Three lower bounds compared for a particle on the 3-sphere

(a) A particle on the unit 3-sphere has H = −∇² + V with V = 2 cos θ + 2 cos²θ − (1/4) cos³θ (ħ²/2m = 1), where θ is the angle from a pole. E₀ is its lowest energy. Bound E₀ by a solvable potential, by a factorization and by Temple's inequality.
(b) As in (a), with V = 2 cos θ + 2 cos²θ − (1/2) cos³θ.

Bounds are rounded outwards (lower ones down, upper ones up), and energy variances are rounded up. Gaps, percentages and ratios of misses come from the rounded numbers as printed.

(a) The ground state has no node, so work among functions of θ alone. Here ∇²ψ = ψ″ + 2ψ′ cot θ, with weight sin²θ. With c = cos θ ∈ [−1, 1], V = −c³/4 + 2c² + 2c.

Without V, level n is n(n + 2). Since
  V + 1/2 = −c³/4 + 2c² + 2c + 1/2 = (c + 1/2)²(63/32 − c/4) + (9/32)(c + 1/6)² ≥ 0
min–max gives E₀ ≥ −1/2.

For real W(θ), integrating ‖ψ′ + Wψ‖² by parts gives H = A†A + U, with A = d/dθ + W and U = V + div W − W², where div W = W′ + 2W cot θ. As A†A ≥ 0, E₀ ≥ inf U, and a number lies under U if the difference can be written with no negative term. With W = a sin θ, U = −c³/4 + (a² + 2)c² + (3a + 2)c − a², and inf U is largest near a = −0.345. For W = −(1/2) sin θ,
  div W = −3c/2 and W² = 1/4 − c²/4
  U = −c³/4 + 9c²/4 + c/2 − 1/4
  U + 1/3 = −c³/4 + 9c²/4 + c/2 + 1/12 = (3/4)(c + 1/3)² + c²(3/2 − c/4) ≥ 0
so E₀ ≥ −1/3 > −0.3334.

Let E₁ be the next level in this sector. Without V, level n is n(n + 2). Since
  V + 1/2 = −c³/4 + 2c² + 2c + 1/2 = (c + 1/2)²(63/32 − c/4) + (9/32)(c + 1/6)² ≥ 0
min–max gives E₁ ≥ 3 − 1/2 = 5/2. If E₁ ≥ ρ, then (H − E₀)(H − ρ) ≥ 0, so a state of mean energy η < ρ and variance σ² gives Temple's bounds η − σ²/(ρ − η) ≤ E₀ ≤ η.

For ψ = 1 − c/2 − c²/8, Hψ = c⁵/32 − c⁴/8 − 3c³/2 + c/2 + 1/4. Averaging over the normalized measure, ⟨cⁿ⁺²⟩/⟨cⁿ⟩ = (n + 1)/(n + 4) and odd moments vanish, so ⟨c²⟩ = 1/4, ⟨c⁴⟩ = 1/8, ⟨c⁶⟩ = 5/64, ⟨c⁸⟩ = 7/128 and ⟨c¹⁰⟩ = 21/512. Then
  ‖ψ‖² = ⟨c⁴/64 + c³/8 − c + 1⟩ = 1/512 + 1 = 513/512
  (ψ, Hψ) = ⟨−c⁷/256 + 9c⁵/32 + 5c⁴/8 − 25c³/16 − 9c²/32 + 3c/8 + 1/4⟩ = 5/64 − 9/128 + 1/4 = 33/128
  ‖Hψ‖² = ⟨c¹⁰/1024 − c⁹/128 − 5c⁸/64 + 3c⁷/8 + 73c⁶/32 − 7c⁵/64 − 25c⁴/16 − 3c³/4 + c²/4 + c/4 + 1/16⟩ = 21/524288 − 35/8192 + 365/2048 − 25/128 + 1/16 + 1/16 = 54357/524288
so η = (33/128)/(513/512) = 44/171 and σ² = (54357/524288)/(513/512) − (44/171)² < 0.0373. Thus E₀ ≥ 44/171 − 0.0373/(5/2 − 44/171) > 0.2406.

So 0.2406 ≤ E₀ ≤ 0.2574, a gap of 2.3% of the zero-point energy (0.727). Numerically (uncertified) E₀ ≈ 0.25448. On the same scale the lower bounds −0.5000, −0.3334 and 0.2406 miss it by 104%, 81% and 1.9%, and the upper by 0.40%. Here Temple's inequality comes 0.58788/0.01388 ≈ 42 times closer than the factorization.

(b) With c = cos θ ∈ [−1, 1], V = −c³/2 + 2c² + 2c.

Without V, level n is n(n + 2). Since
  V + 1/2 = −c³/2 + 2c² + 2c + 1/2 = (c + 1/2)²(31/16 − c/2) + (9/16)(c + 1/6)² ≥ 0
min–max gives E₀ ≥ −1/2.

With W = a sin θ, U = −c³/2 + (a² + 2)c² + (3a + 2)c − a², and inf U is largest near a = −0.339. For W = −(1/2) sin θ,
  div W = −3c/2 and W² = 1/4 − c²/4
  U = −c³/2 + 9c²/4 + c/2 − 1/4
  U + 1/3 = −c³/2 + 9c²/4 + c/2 + 1/12 = (3/4)(c + 1/3)² + c²(3/2 − c/2) ≥ 0
so E₀ ≥ −1/3 > −0.3334.

Without V, level n is n(n + 2). Since
  V + 1/2 = −c³/2 + 2c² + 2c + 1/2 = (c + 1/2)²(31/16 − c/2) + (9/16)(c + 1/6)² ≥ 0
min–max gives E₁ ≥ 3 − 1/2 = 5/2.

For ψ = 1 − 2c/5 − c²/5, Hψ = c⁵/10 − c⁴/5 − 17c³/10 − 2c²/5 + 4c/5 + 2/5. Averaging over the normalized measure, ⟨cⁿ⁺²⟩/⟨cⁿ⟩ = (n + 1)/(n + 4) and odd moments vanish, so ⟨c²⟩ = 1/4, ⟨c⁴⟩ = 1/8, ⟨c⁶⟩ = 5/64, ⟨c⁸⟩ = 7/128 and ⟨c¹⁰⟩ = 21/512. Then
  ‖ψ‖² = ⟨c⁴/25 + 4c³/25 − 6c²/25 − 4c/5 + 1⟩ = 1/200 − 3/50 + 1 = 189/200
  (ψ, Hψ) = ⟨−c⁷/50 + 13c⁵/25 + 14c⁴/25 − 17c³/10 − 4c²/5 + 16c/25 + 2/5⟩ = 7/100 − 1/5 + 2/5 = 27/100
  ‖Hψ‖² = ⟨c¹⁰/100 − c⁹/25 − 3c⁸/10 + 3c⁷/5 + 321c⁶/100 + 28c⁵/25 − 68c⁴/25 − 2c³ + 8c²/25 + 16c/25 + 4/25⟩ = 21/51200 − 21/1280 + 321/1280 − 17/50 + 2/25 + 4/25 = 6901/51200
so η = (27/100)/(189/200) = 2/7 and σ² = (6901/51200)/(189/200) − (2/7)² < 0.061. Thus E₀ ≥ 2/7 − 0.061/(5/2 − 2/7) > 0.2581.

So 0.2581 ≤ E₀ ≤ 0.2858, a gap of 3.8% of the zero-point energy (0.731). Numerically (uncertified) E₀ ≈ 0.28029. On the same scale the lower bounds −0.5000, −0.3334 and 0.2581 miss it by 107%, 84% and 3.0%, and the upper by 0.75%. Here Temple's inequality comes 0.61369/0.02219 ≈ 28 times closer than the factorization.